Bounds on the magnetization curve of the spin-1 Heisenberg antiferromagnet on the floret pentagonal lattice, J = (1, 3/4, 3/4)

Spins 1 sit on the infinite floret pentagonal lattice (the dual of the tiling 3⁴.6). Its 2D cell has nine sites (A, B1 to B6, C1, C2), and B2(0,−1) is B2 shifted by (0,−1) cells. Each cell's 15 bonds form three symmetry classes:
class 1, J₁ = 1: A–B1, A–B2(0,−1), A–B3, A–B4, A–B5(1,0), A–B6 (making six-arm stars)
class 2, J₂ = 3/4: B1–B2, B3–B4(−1,−1), B5–B6 (making dimers)
class 3, J₃ = 3/4: B1–C1, B2–C2, B3–C1(0,−1), B4–C2, B5–C1, B6–C2(−1,−1) (making three-arm stars)
H = Σ J Sᵢ·Sⱼ − h Σ Sᶻᵢ counts each bond once, with ħ = 1. Bound the ground-state energy per site e at every h ≥ 0, and the field h* at which all spins become polarized.

Decimal bounds and ranges are rounded outwards (lower ends down, upper ends up), the cone's coefficient of sin²θ up and its highest h down. Gaps and the trial energy's size come from the rounded bounds.

Let c₁, c₂, c₃ be the mean of ⟨S·S⟩ over each class, and m that of ⟨Sᶻ⟩, which by site letter is m = (1/9)m(A) + (2/3)m(B) + (2/9)m(C). Then e = (2/3)c₁ + (1/4)c₂ + (1/2)c₃ − hm. A piece with total spin T has Tᶻ ≤ T, so any rising line under its levels, plotted against T, is an operator inequality in Tᶻ. Averaged over the piece's symmetry copies, it holds for these means in any state. S₁, S₂, … are a piece's spins as listed, and a sum of spins shares its letter with its quantum number.

The bond A–B1 has levels −2, −1, 1 at T = 0, 1, 2, so c₁ ≥ max[−2, m(A) + m(B) − 2, 2m(A) + 2m(B) − 3].
The bond B1–B2 likewise gives c₂ ≥ max[−2, 2m(B) − 2, 4m(B) − 3].
The bond B1–C1 likewise gives c₃ ≥ max[−2, m(B) + m(C) − 2, 2m(B) + 2m(C) − 3].
(a) On the six-arm star {A, B1, B3, B4, B6, B2(0,−1), B5(1,0)}, K = S₂+…+S₇ and T = S₁+K give S₁·K = (1/2)T(T+1) − (1/2)K(K+1) − 1. Its lowest level for each T is −2, −3, −4, −5, −6, −7, −1, 6 at T = 0, 1, 2, 3, 4, 5, 6, 7, and Tᶻ averages to m(A) + 6m(B). So
  6c₁ ≥ max[−7, 6m(A) + 36m(B) − 37, 7m(A) + 42m(B) − 43].
(b) On the three-arm star {C1, B1, B5, B3(0,1)}, K = S₂+S₃+S₄ and T = S₁+K give S₁·K = (1/2)T(T+1) − (1/2)K(K+1) − 1. Its lowest level for each T is −2, −3, −4, −1, 3 at T = 0, 1, 2, 3, 4, and Tᶻ averages to 3m(B) + m(C). So
  3c₃ ≥ max[−4, 9m(B) + 3m(C) − 10, 12m(B) + 4m(C) − 13].

Minimizing e under these, with c₁ ≤ 1, c₂ ≤ 1, c₃ ≤ 1, |m(A)| ≤ 1, |m(B)| ≤ 1 and |m(C)| ≤ 1, gives a broken line:
h | optimal c₁, c₂, c₃ | optimal m(A), m(B), m(C) | e ≥
0 to 3/2 | −7/6, −2, −4/3 | 5/6, 0, 2/3 | −35/18 − (13/54)h
3/2 to 9/4 | −7/6, −1, −4/3 | 1/3, 1/2, 1/6 | −61/36 − (11/27)h
9/4 to 3 | −7/6, −1, −1 | 1/3, 1/2, 1/2 | −55/36 − (13/27)h
3 to 27/7 | −7/6, −1/3, −1 | 1/6, 2/3, 1/3 | −49/36 − (29/54)h
27/7 to 9/2 | −7/6, 1/3, −1/3 | 0, 5/6, 1/2 | −31/36 − (2/3)h
9/2 to 6 | −7/6, 1/3, 2/3 | 0, 5/6, 1 | −13/36 − (7/9)h
6 to 39/5 | −1, 1/3, 2/3 | 1/6, 5/6, 1 | −1/4 − (43/54)h
39/5 to 17/2 | −1/6, 2/3, 5/6 | 1/2, 11/12, 1 | 17/36 − (8/9)h
above 17/2 | 1, 1, 1 | 1, 1, 1 | 17/12 − h
As e is concave in h, and its slope is at least −1, only the corners need proof, each by a positive combination of the inequalities. For example:
  h = 0: e = (1/4)c₂ + (2/3)c₁ + (1/2)c₃ ≥ −1/2 − 7/9 − 2/3 = −35/18
  h = 27/7: e = (3/7)(c₁ − m(A) − m(B)) + (1/4)(c₂ − 4m(B)) + (5/14)(c₃ − 2m(B) − 2m(C)) + (5/21)c₁ + (1/7)(c₃ − 3m(B) − m(C)) ≥ −6/7 − 3/4 − 15/14 − 5/18 − 10/21 = −865/252
  h = 17/2: e = (8/9)(−m(C)) + (1/5)(c₁ − 2m(A) − 2m(B)) + (1/4)(c₂ − 4m(B)) + (1/2)(c₃ − 2m(B) − 2m(C)) + (7/90)(6c₁ − 7m(A) − 42m(B)) ≥ −8/9 − 3/5 − 3/4 − 3/2 − 301/90 = −85/12

Trial states give upper bounds. In the cone state the spins have azimuth 0° at A, 135° at B1, 240° at B2, 180° at B3, 180° at B4, 75° at B5, 180° at B6, 315° at C1, 60° at C2, advancing by 105° and 15° per cell along the axes, and one polar angle θ. So e ≤ −1.0197 sin²θ + (17/12) cos²θ − h cos θ, which is least at cos θ ≈ 0.2052 h, up to 1.
State 1 has A, C1 and C2 down and the rest up: c₁ = −1, c₂ = 1, c₃ = −1 and m = 1/3, so e ≤ −11/12 − (1/3)h.
State 2 has A down and the rest up: c₁ = −1, c₂ = 1, c₃ = 1 and m = 7/9, so e ≤ 1/12 − (7/9)h.
State 3 has all spins up: c₁ = 1, c₂ = 1, c₃ = 1 and m = 1, so e ≤ 17/12 − h.

The pieces are added one at a time below. Gaps are relative to 1.019, the size of the trial energy at h = 0. The last column is what the inequalities allow once e is at most the trial energy, before that is rounded.
h | e ≥ from bonds | with (a) | with (b) | e ≤ | gap | m over its saturated value
0 | −2.834 | −2.278 | −1.945 | −1.019 (cone) | 91% | ≤ 0.63
2 | −2.917 | −2.547 | −2.510 | −1.583 (state 1) | 91% | ≤ 0.85
4 | −3.806 | −3.565 | −3.528 | −3.027 (state 2) | 49% | 0.28 to 0.91
6 | −5.250 | −5.028 | −5.028 | −4.583 (state 3) | 44% | 0.53 to 1.00
8 | −7.028 | −6.639 | −6.639 | −6.583 (state 3) | 5.5% | 0.77 to 1.00

Above h = 17/2 the lower bound equals the polarized state's energy, so h* ≤ 17/2. The cone is lower than that state up to h = 4.872. Small tilts εu, with u = 5, −1, −1, −1, −1, 1, −1, 0, 0 on A, B1, B2, B3, B4, B5, B6, C1, C2 and reversed with each step along the first axis, do better. As Σ(uᵢ − uⱼ)² is 216, 8 and 6 by class, they change a cell's energy by ε²/2 times hΣSᵢuᵢ² − ΣJSᵢSⱼ(uᵢ − uⱼ)² = 31h − 453/2, which is negative for h < 453/62. So 7.306 ≤ h* ≤ 8.500.